Stark shift of 2-fluoroaniline at 8 kV/cm

Treat 2-fluoroaniline (SMILES Nc1ccccc1F) as a rigid rotor with principal axes a, b and c, ignoring nuclear spin and any torsion or inversion (whose tunnelling can average away a component of a real dipole). Its calculated dipole (B3LYP/def2-SVPD) is 1.44 D along the b axis and 0.84 D along the c axis. With no angular momentum about the field, a state is a function of the field's direction n = (x, y, z) in the frame (a, b, c). In GHz, with its rounded rotational constants, a coupling of 0.5034 per D·kV/cm and L = −i n×∇ on the unit sphere,

H = 3.31 L_x² + 2.2 L_y² + 1.32 L_z² − 5.8y − 3.38z.

Bound its lowest eigenvalue E, and how well 8 kV/cm orients the dipole. All claims are about this model, not about experiment.

Bounds, including derived ones and any figure marked "at least", are rounded outwards (lower ones down, upper ones up), and the field term's minimum is rounded down. Gaps and percentages come from the printed bounds.

The field term alone gives E ≥ −6.71301. To use the kinetic energy, take Barta's bound E ≥ min Hψ/ψ with ψ = exp(k·n). The linear part of this local energy is (4.63k_y − 5.8)y + (5.51k_z − 3.38)z, when k_x = 0, and the rest is −3.31(n×k)_x² − 2.2(n×k)_y² − 1.32(n×k)_z². Cancelling the linear part, with k ≈ (0, 1.25, 0.613), proves E ≥ −6.44. The better choice k = (0, 0.716, 0.376) has

Hψ/ψ ≈ −2.4849y − 1.3082z − 0.9877x² − 0.468y² + 1.7822yz − 1.6969z².

Add 2.167(x² + y² + z² − 1), which is zero, and complete the squares:

1.179x² + 1.699(y + 0.5245z − 0.7313)² + 0.002747(z − 0.9035)² − 3.0778.

Done in exact fractions, this gives E ≥ −3.078.

From above, k = (0, 0.95, 0.5) has |⟨n⟩| = coth 2|k| − 1/(2|k|) = 0.561927, with |k| = 1.07355, and energy (0.561927/1.07355)(2.315·0.95² + 2.755·0.5² − 5.8·0.95 − 3.38·0.5). Hence E ≤ −2.314.

For a convergent ladder, keep the spherical harmonics up to J, and within the rest replace the field term by its minimum, about −6.71301. That lowers H and leaves only shell J + 1 coupled; higher shells lie above 1.32(J + 2)(J + 3) − 6.71301. At J = 0 the coupled levels solve E = −5.8²/[3(−2.083 − E)] − 3.38²/[3(−1.203 − E)], the rest of shell 1 lies at −3.193, and the bound is the least of all these.

J | lower | Ritz (upper) | gap/|E| | time
0 | −5.0 | 0 | 213% | 4 ms
1 | −2.51 | −2.15 | 15% | 6 ms
2 | −2.3449 | −2.3374 | 0.32% | 6 ms
3 | −2.342899 | −2.342828 | 0.0030% | 7 ms
4 | −2.3428865 | −2.3428861 | 1.7×10⁻⁵% | 8 ms
5 | −2.3428865 | −2.3428864 | 4.3×10⁻⁶% | 8 ms

So the exponentials miss E by 31% from below and 1.2% from above, and the ladder passes them at J = 1 and J = 2. Second-order perturbation theory, −(5.8²/4.63 + 3.38²/5.51)/3 = −3.113, is too low by at least 0.77. Harmonic libration about the field, with quanta 4.552 and 6.666, gives half their sum less 6.71301, or −1.104, too high by at least 1.2. Taken alone, the dipole along b gives [−1.8961, −1.8960] and the dipole along c gives [−0.63827, −0.63826]; their sum is too low by at least 0.19.

E is concave in the field, and its slope against the relative field is −√(5.8² + 3.38²)⟨cos⟩, for the angle between dipole and field. At 7.92 and 8.08 kV/cm it is at least −2.305 and −2.38094, against at most −2.34288 midway. So (−2.305 + 2.34288)/0.01 ≤ √(5.8² + 3.38²)⟨cos⟩ ≤ (−2.34288 + 2.38094)/0.01, and for 2-fluoroaniline ⟨cos⟩ lies in [0.5642, 0.5670]. The last Ritz state has ⟨n⟩ = (0, 0.505, 0.256), uncertified, for a dipole along (0, 0.864, 0.504). The next eigenvalue of this H, 3.52 above E without a field, lies in [2.441880, 2.441881] by the last row's matrices, which is 4.78476 to 4.78477 above it.

Gaps and ratios use the printed bounds unless stated. Intermediate decimals and uncertified values are each rounded from full precision. The comparisons with E use the table's best bounds, which are tighter than the worked exponentials'.